Delsarte–Yudin bounds for 28 quaternionic lines on ℍP² with the long-range repulsion −r^(3/2)

N = 28 lines in quaternionic 3-space act as classical particles. Unit vectors x and y have the distance r = √(1 − |⟨x,y⟩|²). The energy E sums −r^(3/2) over all 378 pairs, and E₀ is its minimum.

Bounds are rounded outwards (lower ones down, upper ones up). Gaps come from the printed bounds.

With t = |⟨x,y⟩|², a pair has f(t) = −(1 − t)^(3/4). The zonal polynomials of ℍP² are P₁ = (3t − 1)/2, P₂ = (28t² − 21t + 3)/10, P₃ = (30t³ − 36t² + 12t − 1)/5, P₄ = (99t⁴ − 165t³ + 90t² − 18t + 1)/7, … By the addition theorem, each structure factor S_k = 1 + (1/14) Σ_pairs P_k(t) is a sum of squares. For h = Σ c_k P_k,
E = 392 c₀ − 14 h(1) + Σ_pairs (f − h) + 14 Σ_(k≥1) c_k S_k,
so E₀ ≥ 392 c₀ − 14 h(1) if h ≤ f and c₁, c₂, … ≥ 0.

Where should h touch f? The uniform moments are ⟨t^j⟩ = 1/3, 1/7, 1/14, … If S₁ to S_m vanished, a particle's 27 partners would have Σ t^j = 28⟨t^j⟩ − 1 = 25/3, 3, 1, … up to j = m. Rule m, the Gauss or Radau quadrature for these sums, puts w partners at each root t of a polynomial. As f's derivatives are nonnegative, its Hermite interpolant there is an h ≤ f. Each has c_k ≥ 0, and proves E₀ ≥ 14 Σ w f. The last column is the rule's own 1 + Σ w P_(m+1)(t), which no real configuration can make negative. All entries are calculated from the unrounded t and w.
m | polynomial | t (w) | f(t) | lower bound | S_(m+1)
1 | 81t − 25 | 0.309 (27) | −0.7582 | −286.596 | −1.2
2 | t(25t − 9) | 0 (3.85), 9/25 (23.15) | −1.000, −0.7155 | −285.8145 | 0.48
At m = 3, 52t² − 9t − 3 has a root outside (0, 1). Rule 2 has S₄ = 2.0, S₅ = 0.36, S₆ = 1.2, S₇ = 0.88, S₈ = 1.2, and nothing negative up to k = 14, so by duality those degrees add nothing.

For an explicit h of degree 2, round the nodes to 0, 0.35, 0.35 (doubled where h is tangent). Calculated unrounded and shown to 6 decimals, f's divided differences are
order 0: −1, −0.723911, −0.723911
order 1: 0.788826, 0.835282
order 2: 0.132729
h = −1 + 0.788826t + 0.132729t(t − 0.35)
= −1 + 0.742371t + 0.132729t²
= −0.733582 + 0.561279 P₁ + 0.047403 P₂.
Here f − h = t(t − 0.35)² f⁽³⁾(ξ)/6 ≥ 0, h(1) = −0.1249 and E₀ ≥ −285.816.

The best of 1000 numerical descents has, numerically, 16 kinds of site, with t from 0.002 to 0.459. Its verified energy gives −285.8145 ≤ E₀ ≤ −285.7776. Random positions average −276.796, so the correlation energy (the amount that the upper bound saves) is 8.982. Relative to the correlation energy, the gap is 9.1% at degree 1 and 0.41% at 2.

Of the remaining gap of 0.0369, Σ (f − h) supplies 89.8% (all shares are uncertified, and from unrounded values). Here the trial's pairs are assigned to the relaxed optimum's nearest shell in t:
r | partners, relaxed | partners, trial | share of gap
0.800 | 23.1 | 22.86 | 59.3%
1.000 | 3.85 | 4.14 | 30.5%
The S_k supply 10.2%. Forbidding P_k at degree 2 adds the last column to the relative gap. A 0 means zero within the solvers' tolerance.
k | c_k | relaxed S_k | trial S_k | share of gap | loss
1 | 0.562 | 0 | 3.7×10⁻⁶ | 0.1% | 1000%
2 | 0.0480 | 0 | 0.0055 | 10.1% | 8.7%

No slack term can exceed the gap, so a ground state has every r ≥ 0.35 (by interval bounds on the last f − h; the trial's least is 0.736) and S₁ ≤ 0.0369/(14c₁) ≤ 0.0047.